A one-dimensional cluster A₂B₂ with contact forces

The real line holds two bosons A of mass 2 and two bosons B of mass 9. H = Σpᵢ²/2mᵢ + Σgᵢⱼδ(xᵢ − xⱼ) over six pairs (ħ = 1), where g(AA) = 0, g(AB) = −2 and g(BB) = −1. Is A₂B₂ stable, and where is the bottom E of its spectrum?

Decimal bounds, including those on the margin of stability, are rounded outwards (lower ones down, upper ones up). Percentages come from the printed bounds.

A pair of reduced mass μ has the cusp exp(−κ|x|), with κ = −μg: κ(AA) = 0 × 1 = 0, κ(AB) = 2 × 18/11 = 36/11 and κ(BB) = 1 × 9/2 = 9/2. So AB is bound at −½ × 36/11 × 2 = −36/11 and B₂ is bound at −½ × 9/2 × 1 = −9/4.

Hall–Post: the internal kinetic energy is the sum of the pairs' relative ones with weights (mᵢ + mⱼ)/22, and each weight divides that pair's energy. That gives E ≥ −4 × (36/11)/(1/2) − (9/4)/(9/11) = −1273/44 ≥ −28.9319.

Barta: E is at least the least Hψ/ψ of any positive ψ. The product ψ of the six cusps cancels every δ, and decays in each gap at the rate a = Σκ of the pairs spanning it. With vᵢ = −∂ᵢ ln ψ/mᵢ, the four orderings up to reflection have
ordering | a | v | Hψ/ψ = −Σ½mv² | probability
AABB | 72/11, 144/11, 243/22 | −36/11, −36/11, 5/22, 27/22 | −1296/121 − 1296/121 − 225/968 − 6561/968 = −1251/44 | 729/2578
ABAB | 72/11, 243/22, 243/22 | −36/11, −1/2, 0, 27/22 | −1296/121 − 9/8 − 6561/968 = −819/44 | 432/1289
ABBA | 72/11, 243/22, 72/11 | −36/11, −1/2, 1/2, 36/11 | −1296/121 − 9/8 − 9/8 − 1296/121 = −11457/484 | 729/2578
BAAB | 243/22, 243/22, 243/22 | −27/22, 0, 0, 27/22 | −6561/968 − 6561/968 = −6561/484 | 128/1289
The least value, in AABB, proves E ≥ −1251/44 ≥ −28.4319. The probabilities go as 1/Πa, halved for ABBA and BAAB with no separate mirror image, and averaging gives E ≤ −22.3179.

The v need not be a gradient. Squaring ∂ᵢ + mᵢvᵢ proves E ≥ −max Σ½mv² whenever the separation speeds of two neighbours, before and after their exchange, add up to at least −2g: 0 for AA, 4 for AB and 2 for BB. The optimum rounds to this, with v reversed and negated in mirror images.
ordering | v | Σ½mv²
AABB | −2.9, −2.9, 0.14, 1.14 | 22.7564
ABAB | −3.2, −0.79, 0.17, 1.47 | 22.8014
ABBA | −3.2, −0.5, 0.5, 3.2 | 22.73
BAAB | −1.59, 0, 0, 1.59 | 22.7529
In AABB, for instance, AA has 2 × 0 = 0, AB has 3.04 + 0.96 = 4 with ABAB and BB has 2 × 1 = 2. Hence E ≥ −22.8014.

For an upper bound, let the rate in a gap depend freely on the two groups that it separates: a = 6.3 for A–AB₂, 11.8 for B–A₂B, 12.3 for A₂–B₂ and 11.9 for AB–AB.
ordering | probability | v | Σ½mv² | contacts Σga
AABB | 0.3051 | −3.15, −3, 1/18, 59/45 | 26.67 | −24.6 − 11.8 = −36.4
ABAB | 0.3154 | −3.15, −28/45, 0.05, 59/45 | 19.40 | −12.6 − 23.8 − 23.6 = −60
ABBA | 0.2953 | −3.15, −28/45, 28/45, 3.15 | 23.33 | −12.6 − 11.9 − 12.6 = −37.1
BAAB | 0.0842 | −59/45, −0.05, 0.05, 59/45 | 15.48 | −23.6 − 23.6 = −47.2
The unrounded entries give E ≤ −22.5087, and sums of 3, 8 and 24 such functions, with identical particles told apart and then symmetrized, give −22.5534, −22.5895 and −22.5972 (0.87 s).

Against E ≤ −22.5972, relative gaps are 28% for Hall–Post, 26% for Barta and 0.73% for the unrounded v, whose bound is −22.7613 (10 ms). Uncertified, the optimum's multipliers (and the trial state) give probability 0.341 (0.320) to AABB, 0.292 (0.312) to ABAB and 0.301 (0.293) to ABBA, the trial state's three likeliest orderings, while ⟨δ⟩ is 2.91 (2.92) for AA, 4.84 (4.77) for AB and 6.80 (7.02) for BB.

The same bound on the fragments gives thresholds of at least −12.2501 for A + AB₂, at least −6.6005 for B + A₂B, −72/11 for AB + AB and −9/4 for A₂ + B₂. So A₂B₂ is stable, by at least 10.3471, or about 46% of |E|.